N-representability conditions along a potential curve: starting from 7 electrons in 6 orbitals of the radical [CH]1N=CS1

We compare three geometries.
A. The radical C₂H₂NS (SMILES [CH]1N=CS1, with its heavy atoms numbered from the left). Bond lengths in Å: C1–N 1.32; N–C3 1.34; C3–H6 1.07.
B. The radical C₂H₂NS, with its C3–H6 bond stretched from 1.07 to 1.50 Å. Bond lengths in Å: C1–N 1.32; N–C3 1.34.
C. The radical C₂H₂NS, with its C3–H6 bond stretched from 1.07 to 2.70 Å. Bond lengths in Å: C1–N 1.32; N–C3 1.34.

We keep 7 electrons in 6 atom-centred combinations of ROHF/6-31G orbitals of the doublet, and freeze the other 30. They are 1 = p(C1), 2 = p(N), 3 = p(C3), 4 = sp(C3→H6), 5 = s(H6), 6 = p(S).

H = Σ h_pq E_pq + ½ Σ (pq|rs)(E_pq E_rs − δ_qr E_ps), where E_pq = a_p†a_q + b_p†b_q, and a and b annihilate up and down electrons. Our bounds are for this finite model, defined by these rounded integrals, with h_pq = h_qp, (pq|rs) = (qp|rs) = (rs|pq) and all others zero. Repulsion integrals under 2 were replaced by their mean field. All energies are in millihartree. H leaves out the nuclear repulsion and the frozen electrons' energy, which change with the geometry, so only the gaps can be compared between geometries. Each integral is given at A/B/C.
h11 = −1917/−1904/−1907, h22 = −2164/−2136/−2114, h33 = −2508/−2410/−2340, h44 = −2689/−2548/−2395, h55 = −2040/−1882/−1595, h66 = −2009/−1993/−2001, h12 = −136/−136/−136, h13 = −33/−31/−29, h16 = −81/−81/−81, h23 = −119/−122/−124, h26 = −4/−3/−3, h36 = −82/−84/−81, h45 = −434/−208/−53
(11|11) = 602/602/603, (11|22) = 338/338/337, (11|33) = 238/238/239, (11|44) = 219/214/202, (11|55) = 166/153/145, (11|66) = 256/256/257, (22|22) = 743/743/744, (22|33) = 333/333/335, (22|44) = 313/304/288, (22|55) = 226/203/178, (22|66) = 205/205/205, (33|33) = 600/604/613, (33|44) = 614/583/551, (33|55) = 382/316/239, (33|66) = 259/260/260, (44|44) = 836/756/678, (44|55) = 510/408/269, (44|66) = 245/239/230, (55|55) = 816/711/517, (55|66) = 188/172/159, (66|66) = 484/485/488
(12|12) = 4/4/4, (16|16) = 2/2/2, (23|23) = 4/4/4, (34|34) = 77/71/74, (35|35) = 5/3/6, (36|36) = 2/2/2, (45|45) = 13/10/6
(11|12) = −7/−7/−6, (11|13) = 7/7/6, (11|16) = −3/−3/−3, (11|26) = 3/3/3, (11|45) = −6/−7/−8, (22|12) = −14/−13/−12, (22|13) = 8/7/7, (22|16) = −2/−2/−2, (22|23) = −10/−11/−11, (22|26) = 8/8/8, (22|36) = 0/0/−2, (22|45) = −7/−9/−15, (33|13) = 6/6/5, (33|23) = −5/−5/−6, (33|26) = 3/3/2, (33|36) = 0/−2/−2, (33|45) = −9/−13/−15, (44|12) = −2/−2/−2, (44|13) = 4/3/2, (44|23) = −12/−11/−10, (44|26) = 3/2/2, (44|36) = −6/−5/−5, (44|45) = 0/−8/−22, (55|23) = −5/−3/−2, (55|36) = −2/0/0, (55|45) = 19/0/−6, (66|13) = 3/3/3, (66|26) = 3/3/3, (66|45) = −3/−3/0
(24|34) = −6/−5/−5, (34|35) = 6/5/8, (34|46) = −4/−4/−2, (34|56) = 0/0/2

We want one set of conditions that bounds the energy E of the lowest doublet well at all three geometries. Which are needed where? The variational 2-RDM (two-electron reduced density matrix) lower bound, or bootstrap, is a semidefinite program. Its unknowns are the one- and two-body moments (expectation values), and it minimizes ⟨H⟩ under conditions that the true state meets. The moments that it finds, the minimizer, need not be those of any state. They can be taken real, and averaged over spin rotations and the changes of orbitals' signs that leave H unchanged. For an open shell, averaging over rotations makes the program smaller but the bound weaker. We start with the sum rules ⟨N⟩ = 7, ⟨E_pq N⟩ = 7⟨E_pq⟩ and ⟨S²⟩ = ¾, and with ⟨O†O⟩ ≥ 0 for every O that removes two electrons (the P condition), adds two (Q) or moves one (G). At each step we try further conditions, going on to larger ones, up to a limit, if none gains much. We shortlist them by their results, and from that list keep the cheapest that lowers the largest gap at least three quarters as much as the best.

For orbital 1, say, α1 = a1†a1, β1 = b1†b1, α1′ = 1 − α1, n1 = E11, q1 = n1 − 1, S1 is its spin, and s1 projects on single occupation. Numbers are computed in floating point unless they are called proved. Proved bounds are rounded outwards. Unproved energies and gains can be off by 1 in their last digit, as we round them so that they add up. Working uses the printed numbers, an expectation value given without working uses the unrounded moments, and a 0 may be a small number rounded.

The upper bounds come from trial states. Their main configurations are given as the number of electrons in each orbital, with their weights rounded down.
At A, the lowest doublet eigenvector is at −10318.526, with 111112 31.9%, 111202 16.8%, 111022 7.4%, 021112 5.5%, 120112 4.3%, 201112 3.4%.
At B, the lowest doublet eigenvector is at −9726.143, with 111112 36.0%, 111202 13.8%, 111022 6.3%, 021112 6.1%, 120112 5.0%, 201112 3.8%.
At C, the lowest doublet eigenvector is at −9321.312, with 111112 42.6%, 111202 11.2%, 021112 7.4%, 120112 5.4%, 201112 4.4%, 102112 3.7%.

Step 1. P, Q and G leave gaps of 7.479, 9.563 and 16.207.

We look at A. We show a few of the moments, rounded, in units of 10⁻⁴. We mostly pick ones that differ a lot from the trial state's, or that a test below depends on.
moment | meaning | trial state | minimizer
S1·S5 | spin correlation of p(C1) and s(H6) | −72 | −35
S2·S5 | spin correlation of p(N) and s(H6) | 98 | 183
S3·S4 | spin correlation of p(C3) and sp(C3→H6) | 240 | 418
S3·S5 | spin correlation of p(C3) and s(H6) | −258 | −449
S4·S5 | spin correlation of sp(C3→H6) and s(H6) | −4232 | −4273
E16 | an electron from p(S) to p(C1) | 2249 | 2310
E43² | a pair from p(C3) to sp(C3→H6) | −58 | −204
Against the trial state, the minimizer changes the terms of H that move no electrons by −9.50. Among the others, it saves most on moving a pair from p(C3) to sp(C3→H6) (−1.12), then an electron from p(S) to p(C1) (−1.01), then an electron from p(S) to p(C3) (−0.51).

To find the numbered tests, we scan thousands of simple inequalities at the minimizer, and pick a few that it breaks, favouring short ones with a large estimated gain.

(1) X = α1 + β4 + β5 − 1 takes integer values, so X(X − 1) ≥ 0.
⟨½X(X − 1)⟩ = ⟨1 − α1 − β4 − β5 + α1β4 + α1β5 + β4β5⟩ = 10000 − 5011 − 5827 − 4170 + 2915 + 2079 + 1 = −13, which is impossible. The trial state gives 5.7. Mixing in 13/18.7 ≈ 70% of the trial state would repair it, so alone it can close at most that much of the gap.

We look at B.
moment | meaning | trial state | minimizer
S1·S5 | spin correlation of p(C1) and s(H6) | −164 | −38
S3·S4 | spin correlation of p(C3) and sp(C3→H6) | 450 | 654
S4·S5 | spin correlation of sp(C3→H6) and s(H6) | −4718 | −4807
E16 | an electron from p(S) to p(C1) | 2256 | 2319
E43² | a pair from p(C3) to sp(C3→H6) | −63 | −243
Against the trial state, the minimizer changes the terms of H that move no electrons by −12.08. Among the others, it saves most on moving a pair from p(C3) to sp(C3→H6) (−1.28), then an electron from p(S) to p(C1) (−1.05), then an electron from p(S) to p(C3) (−0.70).

(2) W = 5 S4·S5 − 3 S3·S4 vanishes unless sp(C3→H6) has an unpaired electron. If only orbital 5 has one too, W ≥ −15/4, and if only 3 has, W ≥ −¾. If both have, W is ½ in the quartet and −4 or 3 in the doublets. So W ≥ −4 s4.
⟨4 s4 + 5 S4·S5 − 3 S3·S4⟩ = 4(6429) + 5(−4807) − 3(654) = −281, which is impossible. The trial state gives 575.

We look at C. The unit is now 10⁻³.
moment | meaning | trial state | minimizer
q3 | excess electrons in p(C3) | 4 | −39
q4 | excess electrons in sp(C3→H6) | 161 | 197
S1·S3 | spin correlation of p(C1) and p(C3) | 146 | 122
S1·S5 | spin correlation of p(C1) and s(H6) | −52 | −10
E43² | a pair from p(C3) to sp(C3→H6) | −7 | −49
Against the trial state, the minimizer changes the terms of H that move no electrons by −19.19. Among the others, it saves most on moving a pair from p(C3) to sp(C3→H6) (−3.13), then an electron from p(S) to p(C3) (−2.04).

(3) X = q4 + q5, the electrons in sp(C3→H6) and s(H6) less 2, takes integer values, so X² ≥ X.
⟨X⟩ = ⟨q4 + q5⟩ = 197 + (−142) = 55
⟨X²⟩ = ⟨2 − s4 − s5 + 2 q4q5⟩ = 2000 − 724 − 765 + 2(−243) = 25
⟨½X(X − 1)⟩ = ½(25) − ½(55) = −15, which is impossible. The trial state gives 1.

(4) X = α1 + α2 + α3 − α6′ − 1 takes integer values, so X(X − 1) ≥ 0.
⟨½X(X − 1)⟩ = ⟨1 − α1 − α2 − α3 + 2 α6′ + α1α2 + α1α3 − α1α6′ + α2α3 − α2α6′ − α3α6′⟩ = 1000 − 499 − 558 − 481 + 2(65) + 133 + 271 − 47 + 146 − 63 − 52 = −20, which is impossible. The trial state gives 0.8.

Erdahl's T1 condition is ⟨O†O + OO†⟩ ≥ 0 for any sum O of products of three annihilators. The three-body terms cancel. T2 is like T1, but for products of a creator followed by two annihilators. Braces limit O to some orbitals. Three sets in braces give the orbitals for each of O's three factors. Doublet or quartet limits O to that spin. We can ask that a few orbitals have a positive reduced density matrix, with only the electron numbers and spins that the other orbitals can complete. Its higher moments are new unknowns, shared with any other condition on those orbitals.
A condition's cost is its number of Lagrange multipliers: one for an equation or inequality, and r(r + 1)/2 for each spin block with r rows, which makes 2034 for P, Q and G. Its gain is the rise in the bound when we add it and solve again.
To search for good orbitals for a type of condition, we estimate the gains of many choices at one geometry, solve with up to three of the most promising, and list the best at that geometry. Other candidates may just take the orbitals of a numbered test. In all we solve with 31 conditions, and list 15. From a long list like this one we also drop some at random, but never the best of all at that geometry.
condition | cost | gain at A | gain at B | gain at C | largest gap
(1) alone | 1 | 0.078 | 0.149 | 0.000 | 16.207
(3) alone | 1 | 0.000 | 0.000 | 0.811 | 15.396
(4) alone | 1 | 0.046 | 0.172 | 1.337 | 14.870
density matrix of {4,5} | 15 | 0.010 | 0.066 | 1.734 | 14.473
quartet T1 on {1,2,3,5,6} | 55 | 0.029 | 0.146 | 1.250 | 14.957
(1) for every choice of orbitals | 60 | 0.131 | 0.172 | 0.000 | 16.207
density matrix of {3,4,5} | 104 | 2.517 | 2.902 | 5.867 | 10.340
doublet T2 on {1,2,3,6}†{4,5}{4,5} | 136 | 1.121 | 2.106 | 1.685 | 14.522
quartet T1 | 210 | 0.415 | 0.508 | 1.939 | 14.268
quartet T2 on {1,2,3,6} | 300 | 0.605 | 0.816 | 2.032 | 14.175
T2 on {4,5}†{3,4}{1,3,5} | 308 | 1.492 | 1.613 | 1.878 | 14.329
T2 on {4,5}†{4,5}{2,3,6} | 378 | 2.004 | 2.176 | 2.447 | 13.760
doublet T2 on {2,3,4,5,6}†{4,5}{3,4,5} | 820 | 1.542 | 2.128 | 2.627 | 13.580
density matrix of {2,3,4,5} | 846 | 3.021 | 3.532 | 7.035 | 9.172
T1 on {1,2,3,4,5} | 875 | 2.523 | 3.271 | 6.138 | 10.069
We keep the density matrix of {3,4,5}, and the gaps become 4.962, 6.661 and 10.340.

Step 2. The largest gap is at C. The unit is now 10⁻⁴.
moment | meaning | trial state | minimizer
S1·S3 | spin correlation of p(C1) and p(C3) | 1460 | 1289
S1·S5 | spin correlation of p(C1) and s(H6) | −520 | −123
S2·S3 | spin correlation of p(N) and p(C3) | −2531 | −2843
E32 | an electron from p(N) to p(C3) | 5512 | 5643
E21E32 | electrons from p(C1) to p(N) and from p(N) to p(C3) | 3032 | 3577

(5) This tests the amplitude for moving an electron from p(C1) to p(C3) with the T2 operators u = b1†a2a3, v = b1†a1a2 and w = b1†a2a6, writing (u,v) for ⟨u†v + vu†⟩.
(u,u) = ⟨β1′α2α3 + β1α2′α3′⟩ = ⟨β1 − β1α2 − β1α3 + α2α3⟩ = 5016 − 3506 − 1973 + 1550 = 1087
(v,v) = ⟨α1β1′α2 + α1′β1α2′⟩ = ⟨β1 − α1β1 + α1α2 − β1α2⟩ = 5016 − 1102 + 1386 − 3506 = 1794
(w,w) = ⟨β1′α2α6 + β1α2′α6′⟩ = ⟨α2 − β1α2 + β1α6′ − α2α6′⟩ = 5584 − 3506 + 354 − 625 = 1807
(u,v) = ⟨a3†a1β1 − a3†a1α2⟩ = 420 − (−832) = 1252
(u,w) = ⟨−a3†a6β1 + a3†a6α2⟩ = −701 + 1228 = 527
(v,w) = ⟨a1†a6β1 − a1†a6α2⟩ = 721 − 1197 = −476
For O = 4u − 3v − 2w, (O,O) = 16(1087) + 9(1794) + 4(1807) − 24(1252) − 16(527) + 12(−476) = −3426, which is impossible. The trial state gives 3452.

(6) This tests the amplitude for moving an electron from p(S) to p(C1) with the T1 operators u = a1a2a3 and v = a2a3a6.
(u,u) = ⟨α1α2α3 + α1′α2′α3′⟩ = ⟨1 − α1 − α2 − α3 + α1α2 + α1α3 + α2α3⟩ = 10000 − 5016 − 5584 − 5008 + 1386 + 2833 + 1550 = 161
(v,v) = ⟨α2α3α6 + α2′α3′α6′⟩ = ⟨α6′ + α2α3 − α2α6′ − α3α6′⟩ = 637 + 1550 − 625 − 488 = 1074
(u,v) = ⟨−a1†a6 + a1†a6α2 + a1†a6α3⟩ = −1165 + 1197 + 548 = 580
For O = 2u − v, (O,O) = 4(161) + 1074 − 4(580) = −602, which is impossible. The trial state gives 137. So alone it can close at most 602/739 ≈ 81% of the gap.

We solve with 15 conditions, and list 9.
condition | cost | gain at A | gain at B | gain at C | largest gap
(6) alone | 1 | 0.291 | 0.710 | 1.170 | 9.170
(6) with any coefficients | 3 | 0.291 | 0.712 | 1.173 | 9.167
(5) with any coefficients | 6 | 0.113 | 0.425 | 0.851 | 9.489
T2 on {1}†{2}{1,3,6} | 27 | 0.113 | 0.425 | 0.851 | 9.489
quartet T2 on {1,2,3} | 45 | 0.141 | 0.457 | 0.771 | 9.569
T1 on {1,3}{2,6}{1,2,3} | 115 | 3.198 | 3.297 | 2.838 | 7.502
T1 on {2,6}{1,2,3}{1,3,6} | 181 | 3.458 | 3.518 | 3.132 | 7.208
quartet T1 | 210 | 0.494 | 0.966 | 1.464 | 8.876
T1 on {1,2,3,6} | 220 | 3.468 | 3.546 | 3.194 | 7.146
We keep T1 on {1,3}{2,6}{1,2,3}, and the gaps become 1.764, 3.364 and 7.502.

Step 3. The largest gap is at C.
moment | meaning | trial state | minimizer
S1·S4 | spin correlation of p(C1) and sp(C3→H6) | 502 | 300
S1·S5 | spin correlation of p(C1) and s(H6) | −520 | −245
S3·S5 | spin correlation of p(C3) and s(H6) | −1172 | −1431
E32 | an electron from p(N) to p(C3) | 5512 | 5650
E36 | an electron from p(S) to p(C3) | 2453 | 2526

T2′ extends T2 by letting each of its two squares add its own single annihilators, on any of the same orbitals, to O.
We solve with 17 conditions, and list 7.
condition | cost | gain at A | gain at B | gain at C | largest gap
quartet T2 on {1,2,3} | 45 | 0.110 | 0.100 | 0.009 | 7.493
T2 on {4,5}†{1,2,3}{1,2,3} | 192 | 0.023 | 0.162 | 0.369 | 7.133
doublet T2 on {4,5}†{1,2,3}{1,2,3,6} | 465 | 0.072 | 0.430 | 1.229 | 6.273
T2 on {4,5}†{1,2,3}{1,2,3,6} | 543 | 0.072 | 0.430 | 1.229 | 6.273
density matrix of {1,3,4,5} | 846 | 0.323 | 0.945 | 2.813 | 4.689
T1 on {1,2,3,4,5} | 875 | 0.222 | 0.578 | 1.548 | 5.954
T2′ on {4,5}†{1,2,3}{1,2,3,6} | 981 | 0.074 | 0.435 | 1.238 | 6.264
We keep the density matrix of {1,3,4,5}, and the gaps become 1.441, 2.419 and 4.689.

Step 4. The largest gap is at C.
moment | meaning | trial state | minimizer
S2·S5 | spin correlation of p(N) and s(H6) | 363 | 442
S3·S6 | spin correlation of p(C3) and p(S) | −177 | −272
S5·S6 | spin correlation of s(H6) and p(S) | −11 | −57
E32 | an electron from p(N) to p(C3) | 5512 | 5555
E36 | an electron from p(S) to p(C3) | 2453 | 2618

We solve with 20 conditions, and list 8.
condition | cost | gain at A | gain at B | gain at C | largest gap
T2 on {1,2,3,6}†{4,5}{4,5} | 146 | 0.126 | 0.245 | 0.293 | 4.396
quartet T1 | 210 | 0.019 | 0.084 | 0.046 | 4.643
T1 on {4,5}{2,4,5}{1,2,3,5,6} | 583 | 0.231 | 0.373 | 0.490 | 4.199
T1 on {1,2,3,4,6} | 875 | 0.302 | 0.400 | 0.737 | 3.952
all of T1 | 2695 | 0.632 | 0.993 | 1.663 | 3.026
T2′ on {1,2,3,6} | 2928 | 0.835 | 0.938 | 1.261 | 3.428
T2′ on {2,3,4,5}†{4,5}{1,2,3,5,6} | 4582 | 0.223 | 0.343 | 0.484 | 4.205
T2 on {1,2,4,5}†{1,2,3,4}{1,2,3,4,5} | 5476 | 0.113 | 0.179 | 0.257 | 4.432
We keep all of T1, and the gaps become 0.809, 1.426 and 3.026.

Step 5. The largest gap is at C.
moment | meaning | trial state | minimizer
S2·S5 | spin correlation of p(N) and s(H6) | 363 | 442
S3·S5 | spin correlation of p(C3) and s(H6) | −1172 | −1263
S3·S6 | spin correlation of p(C3) and p(S) | −177 | −236
E32 | an electron from p(N) to p(C3) | 5512 | 5521
E36 | an electron from p(S) to p(C3) | 2453 | 2558

We solve with 6 conditions, and list 5.
condition | cost | gain at A | gain at B | gain at C | largest gap
quartet T1 | 210 | 0.000 | 0.000 | 0.000 | 3.026
T2 on {1,2,3,6}†{1,2,3}{1,2,3,6} | 2130 | 0.183 | 0.095 | 0.143 | 2.883
quartet T2 | 4095 | 0.218 | 0.375 | 0.616 | 2.410
doublet T2 on {1,2,3,5,6}†{1,2,3}{1,2,3,5,6} | 5565 | 0.170 | 0.133 | 0.208 | 2.818
T2 on {1,2,3,4,5,6}†{1,2,3,6}{1,2,3,4,6} | 12270 | 0.261 | 0.272 | 0.496 | 2.530
We keep quartet T2, and the gaps become 0.591, 1.051 and 2.410.

In one more step we find no promising test that differs much from the earlier ones. We solve with 2 conditions, but the one that we would keep lowers the largest gap by only 6%. We stop without it.

The non-parallelity error, the largest gap less the smallest, has gone from 8.728 to 1.819. For comparison, P, Q and G would leave 1.063, 1.902 and 4.348 with all of T1 at a cost of 2695, or 0.068, 0.193 and 0.644 with all of T2′ at a cost of 30201.

For the member of the multiplet with Sz = S, which S₊ annihilates, instead of the average over rotations, P, Q and G alone would cost 5772 and leave an energy gap of 2.014 at A, 3.190 at B and 6.779 at C.

For the conditions that we kept, the Lagrange multipliers write H as a constant plus terms with nonnegative expectation values (a sum-of-squares certificate, too long to print). Rounding them and the trial states, checking in exact arithmetic and rounding the result outwards proves −10319.118 ≤ E(A) ≤ −10318.526, −9727.195 ≤ E(B) ≤ −9726.143 and −9323.722 ≤ E(C) ≤ −9321.311.
Evaluating the certificate in the trial state shows where the remaining gap at C is, rounded so as to add up: 0.028 in P, 0.295 in Q, 0.691 in G, 0.003 in the density matrix of {3,4,5}, 0.364 in the density matrix of {1,3,4,5}, 0.658 in all of T1 and 0.371 in quartet T2. The other condition has under 0.001.